Density-matrix conditions for an eight-site piece of the triangular lattice in the extended Hubbard model

The sites, with one orbital each, lie on a triangular grid:

 1   2   3
   4       5
 6   7   8

The 10 nearest-neighbour bonds are 1–2–3, 6–7–8, 1–4, 2–4, 3–5, 4–6, 4–7 and 5–8. The Hamiltonian is H = −t Σ hᵢⱼ + U Σ nᵢ↑nᵢ↓ + V Σ (nᵢ − 1)(nⱼ − 1), where hᵢⱼ = Σσ (c†ᵢσ cⱼσ + h.c.) hops along a bond. Here t = 1, U = 4 and V = 2 on the bonds, so energies are in units of t.

We bound E₀, the lowest energy of this finite lattice model with six electrons and any spin, by minimizing ⟨H⟩ under conditions that every two-electron density matrix obeys. The dual solutions are verified in interval arithmetic.

Bounds are rounded outwards (lower ones down, upper ones up, after a tiny safety margin that can shift even round values). Gaps, gains and their percentages come from the printed numbers, and those marked ≤ are rounded up.

The one-electron levels are −2.732, −1.414 (twice), 0, 0.732, 1.414 (twice) and 2, so six free electrons close a shell below a gap of 1.414. The best determinant found gives E₀ ≤ −8.820 and a Lanczos vector of spin 0 over 3136 determinants gives E₀ ≤ −9.485, a correlation energy of 0.665.

Averaged over spin rotations and the symmetry (1↔6, 2↔7, 3↔8), the one- and two-electron density matrices have 583 distinct entries, which fix ⟨H⟩ and are tied by ⟨Σnᵢ⟩ = 6 and ⟨c†c(Σnᵢ − 6)⟩ = 0. Condition D asks for ⟨A†A⟩ ≥ 0 for every combination A of products cc, which gives blocks of 36 singlet and 28 triplet pairs. Alone, it lets all 15 electron pairs take the ground state of two electrons with the one-body terms divided by 5, after the products of charges are expanded. That energy is at least −2.9598 for a singlet and −2.9186 for a triplet, so E₀ ≥ 20 + 15×(−2.9598) = −24.3970. This puts 3.49 electrons in one orbital.

Q does the same for c†c†, and G for c†c less a constant, with 64 charge and 64 spin operators. T1 and T2 ask for ⟨A†A + AA†⟩ ≥ 0 with A made of ccc or of c†cc, in which three-electron terms cancel; T2 has 512 spin-½ and 224 spin-3/2 operators. Symmetry splits the blocks further.

conditions | largest block | seconds | E₀ ≥ | gap/correlation energy
DQ | 21 | 0.2 | −14.426 | 743%
DG | 34 | 0.4 | −9.657 | 26%
DQG | 34 | 0.5 | −9.649 | 25%
DQG + T1 | 85 | 1.2 | −9.594 | 16%
DQG + T2 terms within a bond | 35 | 0.6 | −9.649 | 25%
DQG + T2 terms on any two sites | 92 | 1.0 | −9.631 | 22%
DQG + T1 + T2 | 260 | 21 | −9.521 | 5.4%

The optima found violate the missing conditions by these lowest eigenvalues, for A with a unit vector of coefficients over distinct products of spin orbitals.

optimum | Q (singlet, triplet) | G (charge, spin) | T1 (spin ½, 3/2) | T2 (spin ½, 3/2)
D | −1.7, −1.7 | −5.0, −7.0 | −2.0, −2.0 | −7.0, −7.0
DQ | imposed | −1.4, −0.86 | −0.44, −0.37 | −1.5, −1.1
DG | −0.023, ≥ 0 | imposed | −0.030, −0.0095 | −0.039, −0.019
DQG | imposed | imposed | −0.015, −0.0087 | −0.025, −0.012
DQG + T1 | imposed | imposed | imposed | −0.0091, −0.0054

A most violated T2 operator at the DQG optimum has 1%, 50% and 49% of its weight on one, two and three sites. Of the 0.128 that T1 and T2 gain together, T1 alone brings 43% and T2 within bonds 0%. Taking one block out of DQG lowers its unrounded bound by 4.695 for G's charge block, 0.109 for G's spin block, 0.078 for D's singlets, 0.038 for D's triplets and 0.009 for Q's singlets, and by under 0.001 for Q's triplets. Some of the uncertified optimal moments compare with the symmetry-averaged trial state's as follows.

moment | DQ | DQG | all five | trial state
⟨n₁⟩ | 0.749 | 0.540 | 0.531 | 0.528
⟨n₂⟩ | 0.853 | 0.900 | 0.910 | 0.915
⟨n₃⟩ | 0.598 | 0.660 | 0.652 | 0.646
⟨n₄⟩ | 1.009 | 0.881 | 0.879 | 0.876
⟨n₅⟩ | 0.592 | 0.919 | 0.935 | 0.946
⟨n₁↑n₁↓⟩ | 0.002 | 0.030 | 0.036 | 0.039
⟨n₂↑n₂↓⟩ | 0.015 | 0.163 | 0.175 | 0.180
⟨n₃↑n₃↓⟩ | 0.002 | 0.061 | 0.069 | 0.071
⟨n₄↑n₄↓⟩ | 0.061 | 0.159 | 0.172 | 0.175
⟨n₅↑n₅↓⟩ | 0.004 | 0.165 | 0.181 | 0.190
⟨h₁₂⟩ | 0.330 | 1.222 | 1.234 | 1.247
⟨h₁₄⟩ | 0.232 | 0.945 | 0.949 | 0.948
⟨h₂₃⟩ | 0.486 | 0.911 | 0.914 | 0.910
⟨h₂₄⟩ | 0.274 | 0.897 | 0.913 | 0.921
⟨h₃₅⟩ | 0.700 | 1.207 | 1.234 | 1.250
⟨S₁·S₂⟩ | −0.016 | −0.195 | −0.190 | −0.190
⟨S₁·S₄⟩ | −0.028 | −0.122 | −0.109 | −0.105
⟨S₂·S₃⟩ | −0.013 | −0.120 | −0.108 | −0.104
⟨S₂·S₄⟩ | −0.052 | −0.099 | −0.094 | −0.093
natural occupation 2 | 1.113 | 1.891 | 1.902 | 1.915
natural occupation 3 | 1.073 | 1.873 | 1.897 | 1.914
natural occupation 4 | 0.875 | 0.111 | 0.094 | 0.080
natural occupation 5 | 0.749 | 0.085 | 0.076 | 0.067

As the electron number N varies, the first three rungs give these lower bounds.

N | best determinant | trial spin | E₀ ≤ | DQ | DG | DQG | last gap/correlation energy
2 | 3.88373 | 0 | 3.71386 | 3.71385 | 3.71385 | 3.71385 | ≤0.01%
3 | −1.180 | 1/2 | −1.367 | −1.816 | −1.393 | −1.391 | 13%
4 | −5.042 | 1 | −5.385 | −7.006 | −5.493 | −5.490 | 31%
5 | −7.426 | 1/2 | −7.896 | −10.973 | −8.173 | −8.104 | 44%
6 | −8.820 | 0 | −9.485 | −14.426 | −9.657 | −9.649 | 25%
7 | −8.196 | 1/2 | −8.877 | −17.596 | −9.228 | −9.215 | 50%
8 | −6.503 | 0 | −7.308 | −20.001 | −7.654 | −7.616 | 38%